A sum of squares for the Majorana–Hubbard model on an infinite decorated chain of four sites per cell

The γᵢ are Hermitian, with γᵢγⱼ + γⱼγᵢ = 2δᵢⱼ, and both fermion parities are allowed. A string is a Hermitian product such as iγ₁γ₂, and squares to 1. H is the sum of h over all shifts of the site numbers by multiples of 4. Enclose the ground-state energy per cell, e₀, for
  h = 3iγ₁γ₂ + 3iγ₂γ₃ − 2iγ₃γ₄ + iγ₄γ₅ − 2iγ₄γ₈ + 2γ₁γ₂γ₃γ₄

Bounds are rounded outwards (lower ones down, upper ones up). Unless stated otherwise, percentages come from the rounded numbers as printed.

Giving each term its own lowest eigenvalue, e₀ ≥ −13. The aim is to write the energy as a constant plus squares A†A, whose means cannot be negative. H is unchanged by shifts. Average the ground state over them, and write ≃ between operators that then have equal means. Take
  A₁ = 4 + 8iγ₂γ₃ + 5γ₁γ₂γ₃γ₄ + 6γ₁γ₃ + 6γ₂γ₄ − 8iγ₁γ₄
    A₁†A₁ = 241 + 144iγ₂γ₃ + 240γ₁γ₂γ₃γ₄ − 144iγ₁γ₄ + 192iγ₁γ₂ − 192iγ₃γ₄
  A₂ = 6γ₅ − 6γ₇ − iγ₄ + 7iγ₆ + 2iγ₈
    A₂†A₂ = 126 + 12iγ₄γ₅ + 84iγ₅γ₆ + 24iγ₅γ₈ − 12iγ₄γ₇ + 84iγ₆γ₇ − 24iγ₇γ₈ ≃ 126 + 12iγ₄γ₅ + 84iγ₁γ₂ + 24iγ₁γ₄ − 12iγ₄γ₇ + 84iγ₂γ₃ − 24iγ₃γ₄
  A₃ = 12γ₄ − 4iγ₁ + 4iγ₅ + iγ₇ − 10iγ₈
    A₃†A₃ = 277 + 96iγ₁γ₄ + 96iγ₄γ₅ + 24iγ₄γ₇ − 240iγ₄γ₈
Let W = A₁†A₁ + 2A₂†A₂ + A₃†A₃, and compare it with the energy term by term:
operator | coefficient in W | in 120h
iγ₁γ₂ | 192 + 2·84 = 360 | 360
iγ₂γ₃ | 144 + 2·84 = 312 | 360
iγ₃γ₄ | −192 + 2·(−24) = −240 | −240
iγ₄γ₅ | 2·12 + 96 = 120 | 120
iγ₄γ₈ | −240 | −240
γ₁γ₂γ₃γ₄ | 240 | 240
iγ₁γ₄ | −144 + 2·24 + 96 = 0 | 0
iγ₄γ₇ | 2·(−12) + 24 = 0 | 0
1 | 241 + 2·126 + 277 = 770 | 0
So 120h ≃ W − 770 + 48iγ₂γ₃. As ⟨W⟩ ≥ 0 and no string's mean exceeds 1 in size, e₀ ≥ (−770 − 48)/120 = −409/60 ≥ −6.8167.

For an upper bound, start from the uniform mixture with iγ₂γ₃ = γ₁γ₂γ₃γ₄ = −1, repeated every four sites. With c = cos θ and s = sin θ, U = exp(iθG/2) has U†PU = cP + i·sPG if P anticommutes with G. Apply U, with all its repeats, in turn for
  G = γ₁γ₂γ₃γ₈, c₁ = 12/13, s₁ = 5/13
  G = iγ₁γ₃, c₂ = 12/13, s₂ = 5/13
Only products of the fixed strings have nonzero means in the starting state, so ⟨iγ₁γ₂⟩ = −s₂ = −5/13, ⟨iγ₂γ₃⟩ = −c₂ = −12/13, ⟨iγ₃γ₄⟩ = −c₁²s₂ = −720/2197, ⟨iγ₄γ₅⟩ = 0, ⟨iγ₄γ₈⟩ = c₁s₁ = 60/169, ⟨γ₁γ₂γ₃γ₄⟩ = −c₁² = −144/169. This gives ⟨h⟩ = 3·(−5/13) + 3·(−12/13) − 2·(−720/2197) − 2·(60/169) + 2·(−144/169) ≤ −5.6818.

Hence −6.8167 ≤ e₀ ≤ −5.6818, a gap of 20% of the trial energy's depth below the spectrum's mean (at 0). A ring of 16 sites gives −5.952 (uncertified). Of the unrounded lower bound's slack in that ring, in shares rounded to add up, the squares in turn hold 2%, 4%, 85%, and the leftover terms 9%.